When does the tail 1/r¹² outside a hard core first bind in the s wave? Pointwise and averaged bounds

Take H = −∇² − g v(r) (ħ = 1, mass ½) in the continuum in three dimensions, with v(r) = 1/r¹² outside a hard core at r = 1, where the wavefunction vanishes. Bound states with ℓ = 0 appear at g = g₁, g₂, …. Write the radial function at zero energy as f/r, and bound g₁ by iterating from f₀ = 1. Compare the start 1 − 1/r, and the case of ℓ = 1.

Bounds are rounded outwards (lower ones down, upper ones up), and Temple's parameter ρ is rounded down. Errors and gaps come from the printed numbers.

Let h = Gf be the bounded solution of −h″ = v f with h(1) = 0. G has a positive kernel and eigenvalues 1/gⱼ, so g₁ lies between the extremes of f/Gf for any positive f (Collatz–Wielandt). Put fₙ₊₁ = Gfₙ.

v f₀ = 1/r¹²
f₁ = 1/110 − 1/(110r¹⁰)
f₀/f₁ has its minimum 1/(1/110) = 110 at r = ∞, and diverges at r = 1. Indeed f₀ − 110f₁ = z¹⁰ ≥ 0, with z = 1/r.
v f₁ = 1/(110r¹²) − 1/(110r²²)
f₂ = 31/508200 − 1/(12100r¹⁰) + 1/(46200r²⁰)
f₁/f₂ has its minimum (1/110)/(31/508200) = 4620/31 ≈ 149.03 at r = ∞, and has its maximum, from the slopes, (1/11)/(1/2541) = 231 at r = 1. Indeed f₁ − (4620/31)f₂ = z¹⁰(1 − z¹⁰)/310 ≥ 0, with z = 1/r.
v f₂ = 31/(508200r¹²) − 1/(12100r²²) + 1/(46200r³²)
f₃ = 283/742698000 − 31/(55902000r¹⁰) + 1/(5082000r²⁰) − 1/(42966000r³⁰)
f₂/f₃ has its minimum (31/508200)/(283/742698000) = 317130/1981 ≈ 160.09 at r = ∞, and has its maximum, from the slopes, (1/2541)/(2/866481) = 341/2 = 170.5 at r = 1. Then f₄ is found in the same way, but not written out.

G is symmetric, so aᵢ₊ⱼ = ∫₁^∞ v fᵢ fⱼ dr depends only on i + j, and each aₖ/aₖ₊₁ is a Rayleigh quotient above g₁.
a₀ = 1/11 ≈ 0.09090909
a₁ = 1/1210 − 1/2310 = 1/2541 ≈ 0.0003935458, a₀/a₁ = 231
a₂ = 31/5590200 − 1/254100 + 1/1432200 = 2/866481 ≈ 2.308187×10⁻⁶, a₁/a₂ = 341/2 = 170.5
a₃ = 283/8169678000 − 31/1173942000 + 1/157542000 − 1/1761606000 = 115/8206441551 ≈ 1.401338×10⁻⁸, a₂/a₃ = 18942/115 ≈ 164.7130
a₄ = 394/4603813710111 ≈ 8.558122×10⁻¹¹, a₃/a₄ = 64515/394 ≈ 163.7437

Temple's inequality needs a number ρ ≤ g₂. Here Tr G = ∫₁^∞ r v (1 − 1/r) dr = 1/110 ≈ 0.0090909, so g₁ ≤ a₁/a₂ ≤ 170.5 gives g₂ ≥ 1/(1/110 − 1/170.5) ≥ 310. With ρ = 310, g₁ ≥ (ρaₖ₊₁ − aₖ)/(ρaₖ₊₂ − aₖ₊₁) if the numerator is positive, and k = 0 gives about 0.0310901/0.000321992. The row for fₙ gives the extremes of fₙ₋₁/fₙ, and then Temple's lower and Rayleigh's upper bound from the unrounded moments up to a₂ₙ, each pair with its relative gap.

iterate | least ratio | greatest | gap/g₁ | Temple | Rayleigh | gap/g₁
f₁ | 110 | none | open | 96 | 170.5 | 46%
f₂ | 149 | 231 | 50% | 162.65 | 163.75 | 0.67%
f₃ | 160.0 | 170.5 | 6.4% | 163.482 | 163.5231 | 0.025%
f₄ | 162.76 | 164.8 | 1.2% | 163.5126 | 163.51427 | 0.0010%

A validated node count gives 163.513892 < g₁ < 163.513893, and g₂ ≈ 805.3. Measured from the middle of that interval, the last step divided the least ratio's error by 4.7 and Rayleigh's by 24. Knowing g₂ ≥ 805 would raise Temple's bound at f₂ to 163.496, and cut its error from 0.53% to 0.011%.

Starting instead from f₀ = 1 − 1/r:
v f₀ = 1/r¹² − 1/r¹³
f₁ = 1/660 − 1/(110r¹⁰) + 1/(132r¹¹)
f₀/f₁ has an interior minimum just above 130 at r ≈ 1.03, and has its maximum 1/(1/660) = 660 at r = ∞.
v f₁ = 1/(660r¹²) − 1/(110r²²) + 1/(132r²³)
f₂ = 13/1524600 − 1/(72600r¹⁰) + 1/(46200r²⁰) − 1/(60984r²¹)
f₁/f₂ has its minimum, from the slopes, (1/132)/(1/20328) = 154 at r = 1, and has its maximum (1/660)/(13/1524600) = 2310/13 ≈ 177.69 at r = ∞.
a₀ = 1/11 − 1/6 + 1/13 = 1/858 ≈ 0.001165501
a₁ = 1/7260 − 1/7920 − 1/2310 + 1/1320 − 1/3036 = 19/2805264 ≈ 6.772981×10⁻⁶, a₀/a₁ = 42504/247 ≈ 172.0810
a₂ = 41/998186112 ≈ 4.107450×10⁻⁸, a₁/a₂ = 155496/943 ≈ 164.8950
So a₁/a₂ gives g₁ ≤ 164.9, an error of 0.85% instead of 4.3%, and f₁/f₂ lies between 154.0 and 178, a gap of 15% instead of 50%.

For ℓ = 1, the radial function is f/r², −h″ + 2h′/r = v f with h(1) = 0, and aᵢ₊ⱼ = ∫₁^∞ v fᵢ fⱼ dr/r². From f₀ = 1:
v f₀ = 1/r¹²
f₁ = 1/130 − 1/(130r¹⁰)
f₀/f₁ has its minimum 1/(1/130) = 130 at r = ∞, and diverges at r = 1. Indeed f₀ − 130f₁ = z¹⁰ ≥ 0, with z = 1/r.
v f₁ = 1/(130r¹²) − 1/(130r²²)
f₂ = 33/777400 − 1/(16900r¹⁰) + 1/(59800r²⁰)
f₁/f₂ has its minimum (1/130)/(33/777400) = 5980/33 ≈ 181.21 at r = ∞, and has its maximum, from the slopes, (1/13)/(1/3887) = 299 at r = 1. Indeed f₁ − (5980/33)f₂ = z¹⁰(1 − z¹⁰)/330 ≥ 0, with z = 1/r.
a₀ = 1/13 ≈ 0.07692308
a₁ = 1/1690 − 1/2990 = 1/3887 ≈ 0.0002572678, a₀/a₁ = 299
a₂ = 33/10106200 − 1/388700 + 1/1973400 = 2/1667523 ≈ 1.199384×10⁻⁶, a₁/a₂ = 429/2 = 214.5
a₃ = 2149/130066794000 − 33/2324426000 + 1/256542000 − 1/2545686000 = 125/21439343211 ≈ 5.830402×10⁻⁹, a₂/a₃ = 25714/125 = 205.712
a₄ ≈ 2.8568126×10⁻¹¹, a₃/a₄ = 86125/422 ≈ 204.0877
Tr G = 1/130 ≈ 0.0076923 and g₁ ≤ a₁/a₂ ≤ 214.5 allow ρ = 330. Temple's quotient at f₂ is about (7.24649×10⁻⁷)/(3.59708×10⁻⁹), so the moments give 201.4 ≤ g₁ ≤ 204.09, while f₁/f₂ lies between 181 and 299. These gaps are 1.3% and 58% of the node count's g₁ ≈ 203.6.